The order of the low levels of LiH₄⁵⁺ (centred tetrahedron, R = 1 bohr)

Two electrons move in the continuum around fixed nuclei: H(1), H(2), H(3) and H(4) form a regular tetrahedron, at a distance R from Li at its centre, where R = 1. In atomic units Ĥ = h₁ + h₂ + 1/r₁₂, with h = −∇²/2 − 3/r_Li − 1/r_H(1) − 1/r_H(2) − 1/r_H(3) − 1/r_H(4). Energies omit the nuclear repulsion, 4·3/1 + 6·1/1.633 ≈ 15.674. The point group is Td, with Li at (0, 0, 0) and H(1) at (0.58, 0.58, 0.58) and the others placed by symmetry. Levels are numbered 1¹A₁, 2¹A₁, … in each sector. How much of their order can be proved?

Bounds are rounded outwards (lower ones down, upper ones up). Gaps come from the printed numbers.

The states of h below −1.85 are counted by the eigenvalues above 1 of its Birman–Schwinger kernel. Expanding that in 1425 Sturmians, with a bound on the rest, shows that eigenvalue number 15 is at most 0.925, so there are only 14: 3×a₁ + 3×t₂ + e. Gaussian orbitals |i⟩ approximate those, and 3×a₁ + 3×t₂ + e more allow for correlation. Bounds on their residuals prove h ≥ Σ eᵢ|i⟩⟨i| − 1.85(1 − P), where P projects on all 28. These are the main ones used below, with their radius about the centre of charge, their mean inverse distance from each kind of centre (which shows where they sit) and their e:

orbital | √⟨r²⟩ | ⟨1/r_Li⟩ | ⟨1/r_H(1)⟩ | e
1a₁ | 0.558 | 3.04 | 1.00 | −8.481
1t₂ | 1.16 | 1.09 | 0.93 | −4.415
2a₁ | 1.43 | 1.27 | 0.80 | −3.872
2t₂ | 1.71 | 0.71 | 0.70 | −2.632

Without repulsion a configuration has its bare energy, the sum of its e. A state with an electron outside P is only known to lie above −8.481 − 1.85 = −10.331, a ceiling on every bound from these orbitals. Bazley's projection restores part of the repulsion: by Cauchy–Schwarz, 1/r₁₂ is at least the operator that is (Q r₁₂ Q)⁻¹ on a set Q of configurations and 0 elsewhere, so that replacement lowers every level. Here Q holds all 784 products, and the true Ĥ in the same space gives upper bounds (26 s). Each gap is relative to the level's distance below the one-electron ion at −8.480.

level | leading configuration (uncertified) | its bare energy | lower | upper | gap
1¹A₁ | (1a₁)² 97% | −8.481 − 8.481 = −16.962 | −15.293 | −15.180 | 1.7%
1³T₂ | 1a₁ 1t₂ 99% | −8.481 − 4.415 = −12.896 | −12.020 | −12.005 | 0.43%
1¹T₂ | 1a₁ 1t₂ 97% | −8.481 − 4.415 = −12.896 | −11.870 | −11.826 | 1.3%
1³A₁ | 1a₁ 2a₁ 98% | −8.481 − 3.872 = −12.353 | −11.590 | −11.579 | 0.35%
2¹A₁ | 1a₁ 2a₁ 93% | −8.481 − 3.872 = −12.353 | −11.386 | −11.321 | 2.3%
2³T₂ | 1a₁ 2t₂ 98% | −8.481 − 2.632 = −11.113 | −10.476 | −10.447 | 1.5%
2¹T₂ | 1a₁ 2t₂ 97% | −8.481 − 2.632 = −11.113 | −10.469 | −10.434 | 1.8%

The same calculation puts every other level at −10.359 or above, so exactly 2·1 + 3·3 + 2·9 = 29 states lie lower, counting each level's spin and spatial degeneracy. The proved order is 1¹A₁ < 1³T₂ < 1¹T₂ < 1³A₁ < 2¹A₁ < {2³T₂, 2¹T₂}, with overlapping enclosures in braces.

Separate Temple–Lehmann bounds with correlated Gaussians narrow 1¹A₁ to [−15.1880459, −15.1879567], 1³T₂ to [−12.007487, −12.007284], 1¹T₂ to [−11.832083, −11.831722] and 2¹A₁ to [−11.3351, −11.3309].

Where one configuration makes up at least half of both a triplet and a singlet of the same symmetry, the best of these enclosures test Hund's rule. The means are those of the pure configuration in each spin:

configuration | levels | ⟨r₁₂⟩ | ⟨1/r₁₂⟩ | singlet − triplet | lower level
1a₁ 1t₂ | 1³T₂, 1¹T₂ | 1.27, 1.11 | 0.920, 1.15 | [0.175201, 0.175765] | triplet
1a₁ 2a₁ | 1³A₁, 2¹A₁ | 1.44, 1.39 | 0.800, 1.10 | [0.2439, 0.2591] | triplet
1a₁ 2t₂ | 2³T₂, 2¹T₂ | 1.69, 1.68 | 0.689, 0.717 | [−0.022, 0.042] | undecided